Exactly solvable pieces for the spin-1/2 Heisenberg model on a modulated triangular lattice, J = (1/4, 1/3, 1)

Spins 1/2 sit on an infinite triangular lattice with a periodic pattern of couplings. Its 2D cell has two sites (A, B), and A(1,0) is A shifted by (1,0) cells. Each cell's six bonds form three symmetry classes:
class 1, J₁ = 1/4: A–A(1,0) (making chains)
class 2, J₂ = 1/3: B–B(1,0) (making chains)
class 3, J₃ = 1: A–B, A–B(1,0), A–B(0,1), A–B(1,1) (making a connected net)
H = Σ J Sᵢ·Sⱼ counts each bond once, with ħ = 1. Bound the ground-state energy per site, e.

Decimal bounds are rounded outwards (lower ones down, upper ones up). Gaps and percentages come from the printed numbers.

Let cₖ be the mean of ⟨S·S⟩ over class k. The classes have 1/2, 1/2 and 2 bonds per site, so e = (1/8)c₁ + (1/6)c₂ + 2c₃. An operator inequality on a small piece, averaged over its symmetry copies, constrains c₁, c₂ and c₃ in any state. Minimizing e under such constraints gives a lower bound. A piece's sites are numbered as listed, and a sum of spins shares its letter with its quantum number.

Single bonds allow −3/4 ≤ c₁, c₂, c₃ ≤ 1/4, so e ≥ −55/32, with the optimum c = (−3/4, −3/4, −3/4).

Stars.
(a) On the four-arm star {A, B, B(1,0), B(0,1), B(1,1)}, K = S₂+S₃+S₄+S₅ and T = S₁+K give S₁·K = (1/2)T(T+1) − (1/2)K(K+1) − 3/8, with minimum −3/2 at (K, T) = (2, 3/2) (next −1 at (1, 1/2), then 0 at (0, 1/2)). Its four bonds of class 3 give 4c₃ ≥ −3/2, which the last optimum's −3 violates.
(b) On the six-arm star {A, B, A(1,0), A(−1,0), B(1,0), B(0,1), B(1,1)}, K = S₂+…+S₇ and T = S₁+K give S₁·K = (1/2)T(T+1) − (1/2)K(K+1) − 3/8, with minimum −2 at (K, T) = (3, 5/2) (next −3/2 at (2, 3/2), then −1 at (1, 1/2)). Its bonds 1–3, 1–4 (class 1) and 1–2, 1–5, 1–6, 1–7 (class 3) give 2c₁ + 4c₃ ≥ −2, which the last optimum's −9/2 violates.
(c) The six-arm star {B, A, A(−1,0), A(0,−1), B(1,0), B(−1,0), A(−1,−1)} has the levels of (b). Its bonds 1–5, 1–6 (class 2) and 1–2, 1–3, 1–4, 1–7 (class 3) give 2c₂ + 4c₃ ≥ −2, which the last optimum's −9/2 violates.
By (a), (b) and (c), e = (17/48)(4c₃) + (1/16)(2c₁ + 4c₃) + (1/12)(2c₂ + 4c₃) ≥ −17/32 − 1/8 − 1/6 = −79/96, now at c = (−1/4, −1/4, −3/8).

Simplices.
(d) On the triangle {A, B, A(−1,0)}, T = S₁+S₂+S₃ gives S₁·S₂ + S₁·S₃ + S₂·S₃ = (1/2)T(T+1) − 9/8, with minimum −3/4 at T = 1/2 (next 3/4 at 3/2). Its bonds 1–3 (class 1) and 1–2, 2–3 (class 3) give c₁ + 2c₃ ≥ −3/4, which the last optimum's −1 violates.
(e) The triangle {A, B, B(1,0)} has the levels of (d). Its bonds 2–3 (class 2) and 1–2, 1–3 (class 3) give c₂ + 2c₃ ≥ −3/4, which the last optimum's −1 violates.
By (a), (d) and (e), e = (17/48)(4c₃) + (1/8)(c₁ + 2c₃) + (1/6)(c₂ + 2c₃) ≥ −17/32 − 3/32 − 1/8 = −3/4, now at c = (0, 0, −3/8).

Complete multipartite pieces gain nothing, as c = (0, 0, −3/8) still satisfies both inequalities kept for these pieces: c₁ + c₂ + 2c₃ ≥ −2, from equal weights on the square {A, B, A(−1,0), B(1,0)} (opposite corners first); and 4c₃ ≥ −2, from equal weights on the square {A, A(1,0), B(1,0), B(1,1)} (opposite corners first).

Pieces with weighted inner bonds.
(f) On the bow tie {A, B, B(1,0), B(0,1), B(1,1)}, K = S₂+S₃, L = S₄+S₅, M = K+L and T = S₁+M give 2S₁·M + S₄·S₅ + S₂·S₃ = T(T+1) − M(M+1) + (1/2)L(L+1) + (1/2)K(K+1) − 9/4, with minimum −5/2 at (K, L, M, T) = (0, 1, 1, 1/2) and (1, 1, 2, 3/2) (next −3/2 at (0, 0, 0, 1/2) and (1, 1, 1, 1/2)), up to swapping like groups of sites. Its bonds 2–3, 4–5 (class 2) and 1–2, 1–3, 1–4, 1–5 (class 3), counted with their weights, give 2c₂ + 8c₃ ≥ −5/2, which the last optimum's −3 violates.
(g) The bow tie {B, A, A(−1,0), A(0,−1), A(−1,−1)} has the levels of (f). Its bonds 2–3, 4–5 (class 1) and 1–2, 1–3, 1–4, 1–5 (class 3), counted with their weights, give 2c₁ + 8c₃ ≥ −5/2, which the last optimum's −3 violates.
By (a), (f) and (g), e = (5/24)(4c₃) + (1/12)(2c₂ + 8c₃) + (1/16)(2c₁ + 8c₃) ≥ −5/16 − 5/24 − 5/32 = −65/96, now at c = (1/4, 1/4, −3/8).

Trial states give upper bounds.
Put B down and A up in every cell. Then 0 of 1, 0 of 1 and 4 of 4 bonds are antiparallel, so c = (1/4, 1/4, −1/4) and e ≤ −41/96 < −0.4270.
On each antiparallel bond, with i up and j down, now apply exp(−2iθ SˣᵢSʸⱼ), and write s = sin θ, u = cos θ. These gates commute, and a partner of spin S shortens a site's mean spin by u^(2S). Summing 2S over a site's partners gives m = 4. With g = uᵐ⁻¹, a gated bond's ⟨S·S⟩ is multiplied by gᵢgⱼ + s(gᵢ + gⱼ), and any other's by u^(2S) for each partner that its ends don't share:
  c₁ = (1/4)u⁴
  c₂ = (1/4)u⁴
  c₃ = −(1/4)u⁶ − (1/2)su³
At s = 0.29, c ≈ (0.20972, 0.20972, −0.31918) and e ≤ −0.5771.
Or isolate the braced square {B(1,0), B(1,1), A, A(1,0)}, repeated by (1,1) and (1,−1). Rotation-averaged ground states make all other bonds vanish. On {B(1,0), B(1,1), A, A(1,0)}, K = S₁+S₂, L = S₃+S₄ and T = K+L give K·L + (1/4)S₃·S₄ = (1/2)T(T+1) − (3/8)L(L+1) − (1/2)K(K+1) − 3/16, with minimum −31/16 at (K, L, T) = (1, 1, 0). So e ≤ (−31/16)/4 = −31/64 < −0.4843.

Each row keeps the pieces above it, except in the last column. Gaps run from the exact fractions above to the −0.5771 of the gated state, relative to its magnitude.
pieces added | inequalities kept for these pieces (the strongest for each left side) | e ≥ | gap | e ≥ from these and single bonds
single bonds | 6 | −1.7188 | 198% | −1.7188
stars | 11 | −0.8230 | 43% | −0.8230
simplices | 2 | −0.7500 | 30% | −0.9271
complete multipartite pieces | 2 | −0.7500 | 30% | −1.1563
pieces with weighted inner bonds | 72 | −0.6771 | 17% | −0.6771
The last column also rests on:
  for simplices, e = (17/24)(−c₁) + (5/6)(c₁ + 2c₃) + (1/6)(c₂ + 2c₃) ≥ −17/96 − 5/8 − 1/8 = −89/96
  for complete multipartite pieces, e = (1/24)c₂ + (1/8)(c₁ + c₂ + 2c₃) + (7/16)(4c₃) ≥ −1/32 − 1/4 − 7/8 = −37/32
  for pieces with weighted inner bonds, e = (5/24)(−c₂) + (3/16)(2c₂ + 8c₃) + (1/16)(2c₁ + 8c₃) ≥ −5/96 − 15/32 − 5/32 = −65/96
Of the inequalities kept in all rows together, 78 aren't printed above, as no bound in the table needs them.

So −0.6771 ≤ e ≤ −0.5771. The gated state leaves slack 0.2233 in (a), 0.3660 in (f) and 0.3660 in (g). Multiplied by 5/24, 1/12 and 1/16, that is 47%, 31% and 23% of the gap of 0.1000 (101% in all, owing to rounding). With e ≤ −0.5771, single bonds and the lettered inequalities force c₁ ≥ −0.230; c₂ ≥ −0.230; −0.375 ≤ c₃ ≤ −0.255. Separable pairs have c₃ ≥ −1/4, so there are entangled bonds in class 3.

Varying J₁ alone also uses:
  2c₁ ≥ −1, from equal weights on the two-arm star {A, A(1,0), A(−1,0)}
  4c₁ + 6c₃ ≥ −5/2, from weights 2 (1–2, 1–3, 1–4, 1–5) and 1 (2–3, 4–5) on the bow tie {A, B, A(−1,0), A(1,0), B(1,0)}
  4c₁ + c₂ + 10c₃ ≥ −13/4, from weights 2 (1–2, 1–3, 1–4, 1–5, 1–6, 1–7) and 1 (2–3, 4–5, 6–7) on the three-triangle windmill {A, B, A(−1,0), A(1,0), B(1,0), B(0,1), B(1,1)}
  6c₁ + 16c₃ ≥ −5, from weights 3 (1–2, 1–3, 1–4, 1–5, 1–6, 1–7) and 1 (2–3, 2–4, 5–6, 5–7) on the 7-site piece {A, A(1,0), B(1,0), B(1,1), A(−1,0), B, B(0,1)}
  6c₂ + 16c₃ ≥ −5, from weights 3 (1–2, 1–3, 1–4, 1–5, 1–6, 1–7) and 1 (2–3, 2–4, 5–6, 5–7) on the 7-site piece {B, B(1,0), A, A(0,−1), B(−1,0), A(−1,0), A(−1,−1)}
The bound is then a broken line:
J₁ | optimal c | e ≥
0 to 2/3 | (1/4, 1/4, −3/8) | −17/24 + (1/8)J₁
2/3 to 7/6 | (0, 0, −5/16) | −5/8
7/6 to 19/12 | (−1/10, −1/10, −11/40) | −17/30 − (1/20)J₁
19/12 to 16/9 | (−5/14, −1/28, −5/28) | −61/168 − (5/28)J₁
16/9 to 2 | (−1/2, −5/12, −1/12) | −17/72 − (1/4)J₁